The lowest D level of three bosons on a centre of charge 6, by projecting the repulsion

Three identical spinless bosons of unit mass and charge −1 move around a fixed charge Z = 6. In the continuum and in atomic units, H = Σᵢ(pᵢ²/2 − 6/rᵢ) + Σᵢ<ⱼ 1/rᵢⱼ. The sector D has L = 2 and even parity, with multiplets at E₁ ≤ E₂ ≤ …. Enclose E₁.

Bounds and ranges are rounded outwards (lower ends down, upper ends up), with the blocks' levels rounded down. The shares kept and each step's gap come from the printed numbers.

Without repulsion the orbitals lie at −18/n², and D begins with 1s²3d at −38; 1s²4d at −37.125. So E₁ ≥ −38. As Z → ∞ the lowest level becomes 1s²3d. The hydrogenic Slater integrals of 1s²3d, in units of Z, are F⁰ = 5/8 for 1s²; F⁰ = 1819/16384, G² = 81/65536 for 1s3d.

For a projector P on pair functions, Cauchy–Schwarz gives 1/r₁₂ ≥ P(P r₁₂ P)⁻¹P (Bazley). With a single function this replaces ⟨1/r₁₂⟩ by 1/⟨r₁₂⟩. At Z = 6 the three pairs of 1s²3d D are:
pair | number | ⟨1/r₁₂⟩ | ⟨r₁₂⟩ | share kept
1s² S | 1 | F⁰ = 3.750 | 0.3646 | 73%
1s3d D | 2 | F⁰ + G²/5 = 0.6676 | 1.768 | 85%
Summed over pairs, that keeps 3.87 of a repulsion of 5.09.

Let P cover all pairs from 1s, 3d, so that a boson outside this set feels no repulsion. Lower all omitted orbitals of each l to the first of them, written for instance ≥4d (Fox). This comparison Hamiltonian splits into blocks. The inner block, with all three in the set, has three states, starting at −34.127. The others have infinitely degenerate levels. Here are the lowest few, one for each symmetry of the core, which is named by its largest component:
1s² S + ≥4d: −33.258 − 18/16 ≥ −34.383
1s + ≥2p, ≥2p: −18.000 − 18/4 − 18/4 ≥ −27.000
The first undercuts −34.127, so E₁ ≥ −34.383.

Next we add hydrogenic shells or compact orbitals r^(l+j) exp(−12r), j = 0, 1, …, whose one-boson levels are also replaced by lower bounds. Compact (1,1) means one s and one p in all. At each step E₁ lies above the lesser of the two block columns, and below full CI in the same orbitals, all verified in interval arithmetic. Gaps are relative to 4.709, the best CI energy's rise above −38, and times leave out the integrals and the other moves.
step | added | states | inner block's lowest level | lowest other block | CI | gap | seconds | other moves tried, and their gaps
1 | 1s, 3d | 3 | −34.127 | S + ≥4d at −34.383 | −32.914 | 31% | 0.06 | –
2 | compact (1,1) | 10 | −33.578 | S + ≥4d at −33.833 | −32.979 | 18% | 0.02 | 4d: 22%
3 | 4d | 26 | −33.612 | S + ≥5d at −33.428 | −33.194 | 8.9% | 0.03 | compact (2,2,1): 13%
4 | compact (2,2,1) | 92 | −33.439 | S + ≥5d at −33.254 | −33.259 | 3.8% | 0.04 | 5d: 8.8%
5 | compact (3,3,2,1) | 288 | −33.389 | S + ≥5d at −33.205 | −33.280 | 2.3% | 0.2 | 5d: 3.8%; 4f: 3.8%
6 | compact (5,4,3,2) | 741 | −33.368 | S + ≥5d at −33.185 | −33.286 | 1.7% | 0.1 | 5d: 2.3%; 4f: 2.3%
7 | compact (7,6,5,4,3) | 3467 | −33.345 | S + ≥5d at −33.167 | −33.289 | 1.2% | 0.6 | 5d: 1.7%; 4f: 1.7%
8 | 5d | 4003 | −33.344 | S + ≥6d at −32.947 | −33.291 | 1.1% | 1.3 | 4f: 1.2%
Step 3 moves the limiting block's ≥4d to ≥5d, worth 18(1/16 − 1/25) = 0.405, and the bound, now set by the inner block, gains 0.221. Thus −33.344 ≤ E₁ ≤ −33.291, from step 8.

These diagnostics are uncertified, and use unrounded values. The last CI state's repulsion of 4.32 comes mainly from the pair symmetries below. The fourth column is the share that the projection misses in each step's own CI state. The last is how far the lowest inner level, whichever state that then is, falls if this symmetry's repulsion is dropped.
symmetry | pairs | repulsion | missed at steps 1–8 | fall
S | 1.00 | 3.44 | 27%, 6.5%, 6.5%, 3.0%, 2.1%, 1.7%, 1.2%, 1.2% | 3.55
D | 2.00 | 0.879 | 15%, 15%, 2.1%, 1.9%, 1.5%, 1.2%, 0.69%, 0.67% | 1.10
In all 0.046 is missed, 87% of it in S pairs, against a last gap of 0.053. Traces aside, the CI state (in brackets, the inner block's) has 1.999 (1.999) s and 1.000 (1.000) d bosons, and in unscreened orbitals it includes 73% (77%) 1s²3d and 26% (22%) 1s²4d.

The D continuum starts at the lowest S level of two bosons, which a separate calculation puts in [−32.407, −32.406]. So E₁ is bound by 0.884 to 0.938. With the inner block's next level in place of its lowest, the lower bound on E₂ first clears −33.291 at step 4, with −33.254, and reaches −32.952 at step 8, which proves E₂ − E₁ ≥ 0.339.

Beyond first order, Δ = E₁ + (19/18)Z² − 0.84754Z lies in [−0.430, −0.376]. Projection and CI at other charges give:
Z = 4 (1s, 3d–5d, 4f + 25 compact): E₁ in [−13.903, −13.877], Δ in [−0.405, −0.378]
Z = 10 (1s, 3d–7d + 25 compact): E₁ in [−97.562, −97.452], Δ in [−0.482, −0.371]